Anisotropic Rabi model: which of two sectors lies lower

A doublet (σz = ±1, σ₊ = σ₋† = |↑⟩⟨↓|) couples to an untruncated oscillator a. In units of a's quantum,
H = a†a + 0.1σz + 0.2(aσ₊ + a†σ₋) + 0.6(a†σ₊ + aσ₋).
E₁ is the lowest energy among the states that H connects to |0,↓⟩ (no quanta), and E₂ the same for |0,↑⟩. Enclose E₂ − E₁.

Bounds are rounded outwards (lower ones down, upper ones up), and pivots are rounded down. Gaps come from the printed numbers.

First sector. aσ₊ annihilates |0,↓⟩, and a†σ₊ and a†σ₋ alternately generate |0,↓⟩, |1,↑⟩, |2,↓⟩, |3,↑⟩, |4,↓⟩, …. In this chain d(n) = ⟨n|H|n⟩ and β(n) = ⟨n−1|H|n⟩², counting sites from 0.
|2j,↓⟩: d(2j) = 2j − 0.1, β(2j) = 0.04(2j).
|2j+1,↑⟩: d(2j+1) = (2j+1) + 0.1 = 2j + 1.1, β(2j+1) = 0.36(2j+1).
Thus d = −0.1, 1.1, 1.9, 3.1, 3.9, 5.1, 5.9, 7.1, … and β = 0, 0.36, 0.08, 1.08, 0.16, 1.8, 0.24, 2.52, ….

Second sector. aσ₋ annihilates |0,↑⟩, and a†σ₋ and a†σ₊ alternately generate |0,↑⟩, |1,↓⟩, |2,↑⟩, |3,↓⟩, |4,↑⟩, ….
|2j,↑⟩: d(2j) = 2j + 0.1, β(2j) = 0.36(2j).
|2j+1,↓⟩: d(2j+1) = (2j+1) − 0.1 = 2j + 0.9, β(2j+1) = 0.04(2j+1).
Thus d = 0.1, 0.9, 2.1, 2.9, 4.1, 4.9, 6.1, 6.9, … and β = 0, 0.04, 0.72, 0.12, 1.44, 0.2, 2.16, 0.28, ….

In the first sector, ψ = (20, −8, 1) has Σψ² = 465 and Σdψ² = −40 + 70.4 + 1.9 = 32.3, and the links subtract 2(160√0.36 + 8√0.08) ≥ 196.52, so ⟨H⟩ ≤ (32.3 − 196.52)/465 ≤ −0.353. For any weight q > 0, a link can lower the energy by at most qψ(n)² + (β/q)ψ(n−1)², by a completed square. So H ≥ diag R, with R(n) = d(n) − q(n) − β(n+1)/q(n+1) and q(0) = 0. In the second sector, q(2j) = 0.8(2j) and q(2j+1) = 0.8(2j+1) give
R(2j) = 2j + 0.1 − 0.8(2j) − 0.05 = 0.4j + 0.05,
R(2j+1) = 2j + 0.9 − 0.8(2j+1) − 0.45 = 0.4j − 0.35.
Beyond site 3, R(n) ≥ R(5) = 0.45 ≥ x = 0.022, so there the pivots of H − x, eliminated inwards by p(n) = d(n) − x − β(n+1)/p(n+1), are at least q(n). From q(4) = 3.2, rounding down:
p(3): 2.878 − 1.44/3.2 → 2.428
p(2): 2.078 − 0.12/2.428 → 2.028
p(1): 0.878 − 0.72/2.028 → 0.522
p(0): 0.078 − 0.04/0.522 → 0.001
All are positive, so E₂ ≥ 0.022 > −0.353 ≥ E₁.

Conversely, for E₂, ψ = (20, −8, 3) has Σψ² = 473 and Σdψ² = 40 + 57.6 + 18.9 = 116.5, and the links subtract 2(160√0.04 + 24√0.72) ≥ 104.72, so ⟨H⟩ ≤ (116.5 − 104.72)/473 ≤ 0.025. For E₁, q(2j) = 0.8(2j) and q(2j+1) = 0.8(2j+1) give
R(2j) = 2j − 0.1 − 0.8(2j) − 0.45 = 0.4j − 0.55,
R(2j+1) = 2j + 1.1 − 0.8(2j+1) − 0.05 = 0.4j + 0.25.
Beyond site 3, R(n) ≥ R(4) = 0.25 ≥ x = −0.356, and from q(4) = 3.2:
p(3): 3.456 − 0.16/3.2 → 3.406
p(2): 2.256 − 1.08/3.406 → 1.938
p(1): 1.456 − 0.08/1.938 → 1.414
p(0): 0.256 − 0.36/1.414 → 0.001
Hence 0.375 ≤ E₂ − E₁ ≤ 0.025 + 0.356 = 0.381.

With more digits, and the two gaps' sum relative to the splitting of about 0.378:
last site kept | E₁ | E₂ | both gaps/splitting | decided | time
1 | [−0.3561, −0.3485] | [0.009, 0.053] | 0.14 | yes | 6 ms
2 | [−0.3552, −0.3538] | [0.0232, 0.0244] | 0.0069 | yes | 7 ms
3 | [−0.354703, −0.354687] | [0.02330, 0.02348] | 5.2e-4 | yes | 7 ms
4 | [−0.3547004, −0.3546990] | [0.0233431, 0.0233450] | 8.7e-6 | yes | 8 ms
So 0.3780421 ≤ E₂ − E₁ ≤ 0.3780454 from the last row, against 0.2 without the coupling. The last row's upper states have ⟨a†a⟩ ≈ 0.160 and ⟨σz⟩ ≈ −0.695, against ⟨a†a⟩ ≈ 0.170 and ⟨σz⟩ ≈ 0.749 (uncertified).

With the couplings scaled by λ:
λ | E₂ − E₁
0.25 | [0.215, 0.216]
0.5 | [0.257, 0.258]
0.75 | [0.316, 0.317]
1 | [0.378, 0.379]
1.25 | [0.420, 0.421]
1.5 | [0.428, 0.429]
2 | [0.356, 0.357]